A particle in a polyiamond of 42 triangles

▲A ▼B ▲C ▼D ▲E ▼F ▲G ▼H ▲I ·· ··
▼J ▲K ▼L ▲M ▼N ▲O ▼P ▲Q ▼R ▲S ··
▲T ▼U ▲V ▼W ▲X ▼Y ▲Z ▼a ▲b ▼c ▲d
·· ▲e ▼f ▲g ▼h ▲i ▼j ▲k ▼l ▲m ··
·· ·· ·· ▼n ▲o ▼p ·· ·· ·· ·· ··

These equilateral triangles of side 1 are joined along their common edges. Bound the lowest eigenvalue λ₁ of the continuum −∇² with hard walls. Which corners limit the accuracy?

Bounds are rounded outwards (lower ones down, upper ones up), and the tabulated levels μ are rounded down. Gaps come from the printed bounds.

The area is 21√3/2, so Faber–Krahn gives λ₁ ≥ 0.9990. Along the three lattice directions, chord lengths ℓ are at most (6, 5, 5) in X; (5, 5, 5) in g, h and i; (6, 5, 4) in V, W, Y, Z and a. Each chord costs at least π²/ℓ², |∇ψ|² is 2/3 of the three squared derivatives' sum, and no triangle, listed or not, has a smaller Σ1/ℓ² than the first, so λ₁ ≥ (2π²/3)(1/36 + 1/25 + 1/25) ≥ 0.7091.

Crouzeix–Raviart functions are linear on each triangle and match only at edge midpoints. Their lowest level μ obeys μu = 16u − 4s, where s sums u over the other edges of an edge's two triangles. By Collatz–Wielandt, the largest s/u for any positive u on the 53 inner edges bounds μ from below:

edge | u | s | s/u ≤
AB | 7 | 8 + 17 = 25 | 3.572
AJ | 8 | 7 + 21 = 28 | 3.500
BC | 17 | 7 + 21 + 35 = 63 | 3.706
CD | 21 | 17 + 35 + 26 = 78 | 3.715
CL | 35 | 17 + 21 + 38 + 54 = 130 | 3.715
DE | 26 | 21 + 27 + 49 = 97 | 3.731
EF | 27 | 26 + 49 + 25 = 100 | 3.704
EN | 49 | 26 + 27 + 63 + 67 = 183 | 3.735
FG | 25 | 27 + 22 + 44 = 93 | 3.720
GH | 22 | 25 + 44 + 11 = 80 | 3.637
GP | 44 | 25 + 22 + 64 + 54 = 165 | 3.750
HI | 11 | 22 + 19 = 41 | 3.728
IR | 19 | 11 + 39 + 20 = 70 | 3.685
JK | 21 | 8 + 38 + 32 = 78 | 3.715
KL | 38 | 35 + 21 + 32 + 54 = 142 | 3.737
KU | 32 | 21 + 38 + 20 + 41 = 120 | 3.750
LM | 54 | 35 + 38 + 63 + 66 = 202 | 3.741
MN | 63 | 49 + 54 + 66 + 67 = 236 | 3.747
MW | 66 | 54 + 63 + 59 + 71 = 247 | 3.743
NO | 67 | 49 + 63 + 64 + 74 = 250 | 3.732
OP | 64 | 44 + 67 + 74 + 54 = 239 | 3.735
OY | 74 | 67 + 64 + 75 + 71 = 277 | 3.744
PQ | 54 | 44 + 64 + 39 + 53 = 200 | 3.704
QR | 39 | 19 + 54 + 53 + 20 = 146 | 3.744
Qa | 53 | 54 + 39 + 60 + 45 = 198 | 3.736
RS | 20 | 19 + 39 + 16 = 74 | 3.700
Sc | 16 | 20 + 27 + 12 = 59 | 3.688
TU | 20 | 32 + 41 = 73 | 3.650
UV | 41 | 32 + 20 + 59 + 42 = 153 | 3.732
VW | 59 | 66 + 41 + 42 + 71 = 220 | 3.729
Vf | 42 | 41 + 59 + 21 + 36 = 157 | 3.739
WX | 71 | 66 + 59 + 75 + 65 = 265 | 3.733
XY | 75 | 74 + 71 + 65 + 71 = 281 | 3.747
Xh | 65 | 71 + 75 + 47 + 50 = 243 | 3.739
YZ | 71 | 74 + 75 + 60 + 56 = 265 | 3.733
Za | 60 | 53 + 71 + 56 + 45 = 225 | 3.750
Zj | 56 | 71 + 60 + 45 + 33 = 209 | 3.733
ab | 45 | 53 + 60 + 27 + 28 = 168 | 3.734
bc | 27 | 16 + 45 + 28 + 12 = 101 | 3.741
bl | 28 | 45 + 27 + 20 + 13 = 105 | 3.750
cd | 12 | 16 + 27 = 43 | 3.584
ef | 21 | 42 + 36 = 78 | 3.715
fg | 36 | 42 + 21 + 47 + 25 = 135 | 3.750
gh | 47 | 65 + 36 + 25 + 50 = 176 | 3.745
gn | 25 | 36 + 47 + 10 = 93 | 3.720
hi | 50 | 65 + 47 + 45 + 29 = 186 | 3.720
ij | 45 | 56 + 50 + 29 + 33 = 168 | 3.734
ip | 29 | 50 + 45 + 11 = 106 | 3.656
jk | 33 | 56 + 45 + 20 = 121 | 3.667
kl | 20 | 28 + 33 + 13 = 74 | 3.700
lm | 13 | 28 + 20 = 48 | 3.693
no | 10 | 25 + 11 = 36 | 3.600
op | 11 | 29 + 10 = 39 | 3.546

So μ ≥ 16 − 4×15/4 = 1, from GP, KU, Za, bl and fg. Liu's bound 1/λ₁ ≤ 1/μ + (0.1893h)² allows for what such functions miss on triangles of side h. With h = 1 it gives λ₁ ≥ 0.9654. From above, take a continuous piecewise linear ψ with these values on the lattice with h = 1/2, where dots lie on the wall:

     ·   ·   ·   ·   ·   ·   ·   ·   ·
   ·   2   4   6   7   7   7   6   4   ·
 ·   2   5   9  12  13  14  12   9   5   ·
   ·   4   9  14  17  18  17  15  10   5   ·
     ·   6  12  17  20  20  18  14   9   4   ·
   ·   3   8  14  18  19  19  15  11   6   2   ·
 ·   ·   ·   8  13  16  16  14  10   6   ·   ·   ·
       ·   3   7  11  12  10   7   5   2   ·
     ·   ·   ·   5   7   6   ·   ·   ·   ·   ·
               ·   3   3   ·
                 ·   ·   ·

With Σψ² = 7962 and Σψψ′ = 22103 over neighbouring pairs, λ₁ ≤ 32(23886 − 22103)/(23886 + 22103) ≤ 1.241. On finer meshes, the same two methods give:

h | edges | μ | lower | upper | gap/upper | time
1/2 | 232 | 1.1397 | 1.128 | 1.232 | 8.4% | 10 ms
1/4 | 968 | 1.1637 | 1.160 | 1.196 | 3.0% | 20 ms
1/8 | 3952 | 1.172 | 1.171 | 1.185 | 1.2% | 70 ms
1/16 | 15968 | 1.1758 | 1.1756 | 1.1805 | 0.42% | 0.8 s (also bounding λ₂ to λ₅)

The finest mesh also proves λ₂ ≥ ρ = 2.56. For a normalized trial state u of energy Λ < ρ and a field σ with div σ = −Λu, let η² = ∫|σ − ∇u|². Lehmann–Goerisch gives 1/λ₁ ≤ 1/Λ + ρη²/(Λ²(ρ − Λ)).

degree | triangles | η² | lower | upper Λ | gap/upper | time
2 | 168 | 0.0084 | 1.168 | 1.1841 | 1.4% | 10 ms
4 | 168 | 0.00202 | 1.1755 | 1.17933 | 0.32% | 20 ms
2 | 276, graded | 0.00117 | 1.1769 | 1.1791 | 0.19% | 20 ms
4 | 384, graded | 9.6×10⁻⁶ | 1.178048 | 1.1780664 | 0.0016% | 50 ms

At a corner of angle θ, ψ grows as r to the power 180°/θ. With degree 4 and no grading, the small triangles that touch singular corners hold these shares of η²:

corner shared by | angle | exponent | share
TUVef | 300° | 3/5 | 51.0%
bcdlm | 300° | 3/5 | 25.9%
ijkp | 240° | 3/4 | 12.0%
efgn | 240° | 3/4 | 6.0%
JKTU | 240° | 3/4 | 4.7%
the other five together | – | – | 0.1%

The rest of the mesh holds 0.3%.